The head of the 1 ← 0 band of ³¹P¹⁶O⁻

For the ³Σ⁻ state of ³¹P¹⁶O⁻, with electron spin ignored, let ρ = r/(1.555 Å) > 0 be the scaled bond length and z = 1 − 1/ρ. At rotational quantum number J, in cm⁻¹,

H_J = 0.6609(−d²/dρ² + J(J + 1)/ρ²) + V, V = 395800z² − 420000z³ − 281000z⁴ − 235000z⁵ + 7300000z⁶.

The constant B = 0.6609 belongs to the reduced mass 10.548 u. V was fitted to CCSD(T)/def2-TZVPPD energies from 1.36 to 1.87 Å (rms error 3 cm⁻¹ about its unrounded minimum) and made to keep a single well outside that range; the rounded numbers define H_J.

Its eigenvalues are E(v, J), v = 0, 1, …. The R branch has lines R(J) = E(1, J + 1) − E(0, J). Find a J at which they stop rising and turn back, and prove it. All claims are about this model, not about experiment.

Bounds, including derived ones, are rounded outwards (lower ones down, upper ones up). Widths come from the rounded bounds, not all of which are printed.

An uncertified grid solution has rotational constants B₀ = 0.658251 and B₁ = 0.652945. With m = J + 1 the lines are then near 1010.67 + 1.311196m − 0.005306m², highest at J ≈ 122.6. The centrifugal term −4Dm³, with D = 0.6609²/395800 = 1.10×10⁻⁶, moves this to 107.8, and the grid's own lines peak at J = 106. A proof needs opposite signs for

R(106) − R(105) = E(1, 107) − E(1, 106) − E(0, 106) + E(0, 105),
R(107) − R(106) = E(1, 108) − E(1, 107) − E(0, 107) + E(0, 106).

Upper bounds alone decide neither. Sharp lower bounds up to v = 1 need a rough one on v = 2. Sturm's theorem gives V ≥ 285000(z + 0.005)² − 27 on z < 1. This Kratzer potential has the exact levels 285000·1.005²·(1 − g/n²) − 27, with g = 285000/0.6609 = 431230.141 and n = v + ½ + √(g + (J + ½)²). Hence E(2, 105) ≥ 9313 (n = 667.601790), E(2, 106) ≥ 9446 (n = 667.761145), E(2, 107) ≥ 9580 (n = 667.921964) and E(2, 108) ≥ 9715 (n = 668.084248).

At J = 107, the 2 functions ρ^(752.3 + k) exp(−734ρ), k = 0, 1, have Ritz values θ = 7968.92, 8918.05, rounded up. The residuals (H − θᵢ)φᵢ of the Ritz vectors have the Gram matrix

G ≈ [308.6, −106.2; −106.2, 1177].

The distances to 9580 are d = 1611, 662.0. Lehmann's lower bounds are the eigenvalues of the matrix form of Temple's formula,

θᵢδᵢⱼ − Gᵢⱼ/√(dᵢdⱼ) ≈ [7968.72, 0.10; 0.10, 8916.27],

namely E(0, 107) ≥ 7968.72 and E(1, 107) ≥ 8916.26.

The table's first two rows take their upper bounds from ρ^752.3 to ρ^753.3, times exp(−734ρ), and each later row adds one power at either end. Widths of enclosures are relative to 2B = 1.3218, the spacing of lines near the band's origin. Bounds that are not printed are kept to 6 decimals. Lehmann's times leave out optimizing the Kratzer potential and the exponents.

lower bounds | width of E(0, 107) | width of E(1, 107) | R(106) − R(105) | R(107) − R(106) | time
Kratzer | 4710% | 13100% | [−235, 236] | [−235, 236] | 200 ms
Lehmann, 2 functions | 15% | 135% | [−2.1, 2.1] | [−2.1, 2.2] | 20 ms
Lehmann, 4 functions | 0.13% | 131% | [−1.8, 1.8] | [−1.8, 1.8] | 20 ms
Lehmann, 6 functions | 0.0087% | 0.14% | [0.0081, 0.0122] | [−0.0058, −0.0019] | 30 ms
Lehmann, 8 functions | 7.6×10⁻⁵% | 0.0039% | [0.010085, 0.010179] | [−0.00398, −0.00385] | 40 ms
Lehmann, 10 functions | 7.6×10⁻⁵% | 0.00015% | [0.010134, 0.010140] | [−0.003915, −0.003909] | 40 ms

Both signs are first decided with 6 functions. The last row gives

J | E(0, J) | E(1, J + 1) | R(J)
105 | [7699.103968, 7699.103969] | [8783.356446, 8783.356448] | [1084.252477, 1084.252480]
106 | [7833.371948, 7833.371949] | [8917.634563, 8917.634565] | [1084.262614, 1084.262617]
107 | [7968.805176, 7968.805177] | [9053.063879, 9053.063881] | [1084.258702, 1084.258705]

So the R branch of ³¹P¹⁶O⁻ turns back at J = 106, about 73.6 cm⁻¹ above the band's origin. The rigid estimate 122.6 is 17 lines too late, and the corrected one, 107.8, is 2 lines too late.

Gaps and ratios use the printed bounds unless stated. Intermediate decimals and uncertified values are each rounded from full precision, but the formula for the lines and both estimates of J use the printed constants.